The best order of 6 unequal ions in a linear harmonic trap

6 classical particles move on the x axis: 3 of kind A (charge q = 4, trap energy 2x²), 1 of kind B (charge q = 6, trap energy 3x²) and 2 of kind C (charge q = 9, trap energy 4.5x²). A pair at distance r adds qq′/r. Find the order in the ground state, and enclose its energy E₀.

Bounds, including the cost of other orders, are rounded outwards (lower ones down, upper ones up), and the closest rival's energy down and its slack up. Percentages come from the printed bounds.

Clusters first. Write each trap energy as kx²/2. The k total 36, so Lagrange's identity bounds the trap energy below by Σ_pairs kk′r²/72, and each pair can be minimized alone.
pair | number | energy | best r | minimum
AA | 3 | (2/9)r² + 16/r | 3.302 | 7.2685
AB | 3 | (1/3)r² + 24/r | 3.302 | 10.9027
AC | 6 | (1/2)r² + 36/r | 3.302 | 16.3541
BC | 2 | (3/4)r² + 54/r | 3.302 | 24.5311
CC | 1 | (9/8)r² + 81/r | 3.302 | 36.7967
So E₀ ≥ 238.49. The sum of a triple's three such pair energies has the minimum (certified as below) AAA 24.329 (×1), ABA 32.052 (×3), ACA 43.374 (×6), ACB 56.556 (×6), ACC 76.070 (×3), BCC 95.102 (×1). Each pair lies in 4 triples, and dividing the total by 4 gives E₀ ≥ 260.84. The 15 clusters of 4, divided by 6, give 279.12. The 6 clusters of 5, divided by 4, give 294.27.

In a fixed order each pair energy is convex in x′ − x, so it lies above its tangent at trial positions, a constant force qq′/r². The particles then decouple. With G the net force on one from the others, minimizing kx²/2 − Gx gives E ≥ E_trial − Σ (kx − G)²/(2k) for that whole order. Take AACCBA at −3.98, −2.66, −1.12, 0.72, 2.41, 3.94. For each later particle, a row gives the distance, the pair energy and the force on that particle.
A₁ | 1.32, 12.1212, 9.1827 | 2.86, 12.5874, 4.4012 | 4.7, 7.6596, 1.6297 | 6.39, 3.7559, 0.5878 | 7.92, 2.0202, 0.2551
A₂ | 1.54, 23.3766, 15.1796 | 3.38, 10.6509, 3.1512 | 5.07, 4.7337, 0.9337 | 6.6, 2.4242, 0.3673
C₃ | 1.84, 44.0217, 23.9249 | 3.53, 15.2975, 4.3336 | 5.06, 7.1146, 1.4061
C₄ | 1.69, 31.9527, 18.9069 | 3.22, 11.1801, 3.4721
B₅ | 1.53, 15.6863, 10.2525
particle | G | kx | slack
A₁ | −16.0565 | −15.92 | 0.002329
A₂ | −10.4491 | −10.64 | 0.004555
C₃ | −10.0838 | −10.08 | 8.022×10⁻⁷
C₄ | 6.3268 | 6.48 | 0.001304
B₅ | 14.5095 | 14.46 | 0.0002042
A₆ | 15.7531 | 15.76 | 5.951×10⁻⁶
The rows' pair energies sum to 38.1443 + 41.1854 + 66.4338 + 43.1328 + 15.6863, and the trap adds 102.2811. The minimum for AACCBA is therefore in [306.8553, 306.8638].

trial for AACCBA | lower | upper | gap/E₀
equal spacing 1.6 from −4.1, matched to the equilibrium | 292 | 310 | 5.9%
equilibrium rounded to 0.1 | 306.00 | 306.95 | 0.31%
equilibrium rounded to 0.01 | 306.8553 | 306.8638 | 0.0028%
equilibrium rounded to 0.001 | 306.862861 | 306.862932 | 2.3×10⁻⁵%
Measured from the final upper bound, the cluster bounds leave 22%, 15%, 9.0% and 4.1%.

The closest rival, AABCCA, taken at −4, −2.7, −1.4, 0.2, 2.1, 3.9, has the unbalanced forces −0.282, −0.144, −0.205, 0.548, −0.635, −0.381, so it can't go below its energy less its slack, 307.809 − 0.074 = 307.735. Certifying all 30 orders (up to reflection) at their equilibria, in interval arithmetic, took 0.04 s. The table has the lowest 14 and the highest two.
rank | order | spacings | E, at least
1 | AACCBA | 1.33, 1.54, 1.84, 1.69, 1.53 | 306.862924
2 | AABCCA | 1.31, 1.30, 1.61, 1.88, 1.79 | 307.784
3 | AACBCA | 1.32, 1.53, 1.60, 1.64, 1.78 | 307.90
4 | AACCAB | 1.33, 1.53, 1.83, 1.49, 1.42 | 308.15
5 | ABACCA | 1.50, 1.27, 1.42, 1.88, 1.79 | 308.32
6 | ABCACA | 1.52, 1.68, 1.42, 1.45, 1.77 | 308.33
7 | AAACCB | 1.29, 1.13, 1.43, 1.85, 1.88 | 308.99
8 | AACACB | 1.32, 1.52, 1.41, 1.43, 1.86 | 309.22
9 | ACABCA | 1.77, 1.43, 1.20, 1.62, 1.77 | 309.63
10 | ACACAB | 1.77, 1.45, 1.41, 1.47, 1.42 | 309.64
11 | ACCAAB | 1.79, 1.87, 1.40, 1.09, 1.39 | 309.83
12 | AABCAC | 1.30, 1.30, 1.59, 1.44, 1.55 | 311.11
13 | ACAACB | 1.76, 1.42, 1.03, 1.40, 1.85 | 311.15
14 | AAACBC | 1.29, 1.12, 1.42, 1.61, 1.75 | 311.30
29 | CAABAC | 1.50, 1.04, 1.16, 1.20, 1.52 | 317.24
30 | CAAABC | 1.50, 1.03, 1.00, 1.17, 1.71 | 317.81
The first equilibrium's energy is at most 306.862925. So 306.862924 ≤ E₀ ≤ 306.862925, and the ground state is AACCBA. Any inequivalent order costs at least 0.92 more, about 0.30% of E₀.